Bottom of the lowest band, from local energies, in a centred rectangular lattice with plane group cm

A particle in the infinite continuum has H = −∇² + V, where

V = −1.5 C₁ + 0.8 C₂ + C₃
C₁ = cos x cos y
C₂ = cos 2y
C₃ = sin 2y

The coordinates are the phases bᵢ·r of the conventional cell's reciprocal basis, so ∇² = ∂x² + 0.75∂y², with energies in units of ħ²b₁²/2m. Reciprocal vectors G = (h, j) have integer entries with h + j even, and |G|² = h² + 0.75j². Bound the least energy E₀, which is measured from V's mean.

Bounds are rounded outwards (lower ones down, upper ones up). Percentages come from the printed numbers.

Term by term V ≥ −(1.5×1 + 0.8×1 + 1×1) = −3.3, and subdividing the cell proves V ≥ v = −2.09. To improve on E₀ ≥ −2.09, write H = (∇ + ∇S)†·(∇ + ∇S) + ε, with S real and periodic. Here ε = V + ∇²S − |∇S|² is the local energy of exp(−S). The first term is nonnegative and annihilates exp(−S), so min ε ≤ E₀ ≤ max ε (Barta).

Build S from C₁, C₂ and C₃. Each symmetrized wave C below has −∇²C = tC, so its coefficient in ∇Cᵢ·∇Cⱼ is that in CᵢCⱼ times (tᵢ + tⱼ − t)/2.

wave | t | size at most
C₁ | 1.75 | 1
C₂ | 3 | 1
C₃ | 3 | 1
C₄ = cos x sin y | 1.75 | 1
C₅ = cos 2x | 4 | 1
C₆ = cos 2x cos 2y | 7 | 1
C₇ = cos x cos 3y | 7.75 | 1
C₈ = cos x sin 3y | 7.75 | 1
C₉ = cos 4y | 12 | 1
C₁₀ = sin 4y | 12 | 1

C₁² = 1/4 + (1/4) C₂ + (1/4) C₅ + (1/4) C₆, so |∇C₁|² = 7/16 + (1/16) C₂ − (1/16) C₅ − (7/16) C₆
C₁C₂ = (1/2) C₁ + (1/2) C₇, so ∇C₁·∇C₂ = (3/4) C₁ − (3/4) C₇
C₁C₃ = (1/2) C₄ + (1/2) C₈, so ∇C₁·∇C₃ = (3/4) C₄ − (3/4) C₈
C₂² = 1/2 + (1/2) C₉, so |∇C₂|² = 3/2 − (3/2) C₉
C₂C₃ = (1/2) C₁₀, so ∇C₂·∇C₃ = −(3/2) C₁₀
C₃² = 1/2 − (1/2) C₉, so |∇C₃|² = 3/2 + (3/2) C₉

For S = s₁C₁ + s₂C₂ + s₃C₃, ε has mean −0.4375 s₁² − 1.5 s₂² − 1.5 s₃², and its terms include C₁ times −1.5 − 1.75 s₁ − 1.5 s₁s₂, C₂ times 0.8 − 3 s₂ − 0.0625 s₁² and C₃ times 1 − 3 s₃.

The coefficients −6/7, 4/15 and 1/3 would make ∇²S cancel V. Tuned for a term-by-term estimate, S = −0.54 C₁ + 0.26 C₂ + 0.26 C₃ gives
ε = −0.330375 − 0.3444 C₁ + 0.001775 C₂ + 0.22 C₃ + 0.2106 C₄ + 0.018225 C₅ + 0.127575 C₆ − 0.2106 C₇ − 0.2106 C₈ + 0.2028 C₁₀.
The waves add up to at most 1.5466 in size, so E₀ ≥ −1.877.

Tuned for the true minimum, S = −0.53 C₁ + 0.21 C₂ + 0.2 C₃ gives
ε = −0.24904375 − 0.40555 C₁ + 0.15244375 C₂ + 0.4 C₃ + 0.159 C₄ + 0.01755625 C₅ + 0.12289375 C₆ − 0.16695 C₇ − 0.159 C₈ + 0.00615 C₉ + 0.126 C₁₀.
At (0, 3π/2), ε ≈ −0.819, and subdivision proves −0.828 ≤ ε ≤ 0.92 everywhere.

Since min ε is concave in S, it can be maximized numerically, and then proved by subdivision. The listed waves join S in order of their terms' sizes in the last ε above. The shortfall is measured from the upper end of −0.4684 ≤ E₀ ≤ −0.4683, which Ritz's method and a Schur complement give in 482 fully symmetric functions (the ground state is positive, so it has that symmetry).

waves in S | rounded coefficients of C₁, C₂, C₃ | E₀ ≥ | relative shortfall | time
C₁, C₂ and C₃ | −0.54, 0.22, 0.21 | −0.826 | 76% | 21 ms
+ C₄, C₇ | −0.50, 0.17, 0.24 | −0.657 | 40% | 20 ms
+ C₆, C₈, C₁₀ | −0.60, 0.22, 0.29 | −0.557 | 19% | 70 ms
+ C₅, C₉ | −0.61, 0.22, 0.28 | −0.555 | 19% | 76 ms
+ 10 more from the previous row's ε | −0.64, 0.22, 0.31 | −0.508 | 8.5% | 0.1 s
+ 20 more from the previous row's ε | −0.63, 0.22, 0.33 | −0.494 | 5.5% | 0.4 s

Add one wave to C₁, C₂ and C₃ and optimize again, for six of the seven others. C₄ with a rounded coefficient of 0.19 gives E₀ ≥ −0.671 (removing 43% of the shortfall), C₅ with −0.035 gives −0.784 (12%), C₆ with 0.032 gives −0.767 (16%), C₇ with −0.038 gives −0.768 (16%) and C₁₀ with 0.013 gives −0.762 (18%). C₈ removes little or nothing.

Second-order perturbation theory gives −1.5²×(1/4)/1.75 − 0.8²×(1/2)/3 − 1²×(1/2)/3 ≈ −0.5948, which is provably too low, by about 27% of |E₀|.